Free energy of the Ising model with four-spin terms on the square lattice

The infinite square lattice has a site at each integer (x,y). Bonds join sites that differ by (1,0) or (0,1). Each site has a spin + or −, and δᵢⱼ is 1 for equal spins and 0 otherwise. Likewise tᵢⱼₖₗ = 1 marks four spins whose product is +. The Boltzmann weight has a factor (2/3)^δᵢⱼ for each bond and (3/4)^(tᵢⱼₖₗ) for each set of four sites that form a ring of bonds. Bound κ = lim Z^(1/N), where Z sums these weights on a rectangle of N sites with free boundaries. The free energy per site is −kT ln κ.

Bounds are rounded outwards (lower ones down, upper ones up), and the gaps between them come from the printed numbers.

Let λₙ and μₙ be the growth factors of Z per row on an open strip and on a cylinder, with rows of n sites. Building Z column by column instead uses a matrix S that is symmetric, because the weights are mirror symmetric. Rayleigh's principle for S, with half of a strip as trial vector, gives κ^(n−m) ≥ λₙ/λₘ for odd m < n, and tr Sⁿ gives κⁿ ≤ μₙ for even n (Calkin–Wilf).

Each growth factor is the top eigenvalue of a transfer matrix T. Rows equivalent under spatial symmetry or exchanging + with − form one class. Entry (i, j) sums the weights of all rows of class j that can follow one of class i.

Strip of 1, on + alone: λ₁ = 5/3.
Strip of 2, on ++, +−: 36T = [26 48; 32 39], so λ₂ = (65 + √6313)/72 ≈ 2.0063.
Cylinder of 2, joined both ways round, on ++, +−: 432T = [156 576; 256 351], so μ₂ = (169 + √69761)/288 ≈ 1.5039.
Strip of 3, on +++, ++−, +−+: 1296T = [420 1440 1440; 480 1590 1080; 640 1440 945] maps (26, 25, 24) to (81480, 78150, 75320), so 78150/25 ≤ 1296λ₃ ≤ 75320/24. Numerically, λ₃ ≈ 2.4163.
Cylinder of 3, on +++, ++−: 2592T = [420 4320; 640 3825], so μ₃ = (1415 + 5√100681)/1728 ≈ 1.7370.
Strip of 4, on ++++, +++−, ++−+, ++−−, +−+−, +−−+: 15552T = [2328 7488 14976 3456 13824 6912; 2496 8100 14400 4992 11232 5616; 3328 9600 12150 3744 8424 7488; 2304 9984 11232 3492 10368 9216; 4096 9984 11232 4608 7857 5184; 3072 7488 14976 6144 7776 5238] maps (27, 26, 25, 26, 24, 25) to (1226376, 1177752, 1129926, 1172616, 1088952, 1129350), so 1172616/26 ≤ 15552λ₄ ≤ 1226376/27. Numerically, λ₄ ≈ 2.9100.
Cylinder of 4, on ++++, +++−, ++−−, +−+−: 186624T = [13968 179712 82944 165888; 19968 188100 89856 101088; 18432 179712 105156 93312; 32768 179712 82944 70713] maps (32, 29, 29, 27) to (12542976, 11429076, 11370420, 10574851), so 10574851/27 ≤ 186624μ₄ ≤ 11429076/29. Numerically, μ₄ ≈ 2.1055.

Each eigenvalue lies between a Rayleigh quotient and the largest ratio (Tv)ᵢ/vᵢ of a positive vector (Collatz–Wielandt), and what follows uses those enclosures unrounded, or the exact values. The table takes the best m, and gives the least gap so far in ln κ over the estimated entropy, Δ ≈ 0.659 per site.
n | m | κ ≥ | κ ≤ | gap/Δ | time
2 | 1 | 1.2037 | 1.2264 | 2.8% | <0.01 s
3 | 1 | 1.2040 | – | 2.8% | <0.01 s
4 | 3 | 1.20429 | 1.20459 | 0.038% | <0.01 s
5 | 3 | 1.20429 | – | 0.038% | <0.01 s
6 | 5 | 1.2043022 | 1.2043089 | 0.00084% | <0.01 s
7 | 5 | 1.2043022 | – | 0.00084% | <0.01 s
8 | 7 | 1.20430232 | 1.20430253 | 2.6×10⁻⁵% | <0.01 s
9 | 7 | 1.20430232 | – | 2.6×10⁻⁵% | <0.01 s
10 | 9 | 1.2043023282 | 1.2043023353 | 8.9×10⁻⁷% | 0.01 s

Parity matters here: λ₃/λ₂ = 1.204357 exceeds κ and μ₃^(1/3) = 1.2021 is below κ.

Altogether 0.1859004185 ≤ ln κ ≤ 0.1859004245. With all weights raised to the powers 1 ∓ 0.0002, μ₁₀ gives κ ≤ 1.2044161805 and κ ≤ 1.2041885036. As ln κ is convex in that power, chords to κ ≥ 1.2043023282 bound its slope, the mean log weight per site: −0.472668 ≤ ⟨ln w⟩ ≤ −0.472597. So the entropy has 0.658497 ≤ ln κ − ⟨ln w⟩ ≤ 0.658569.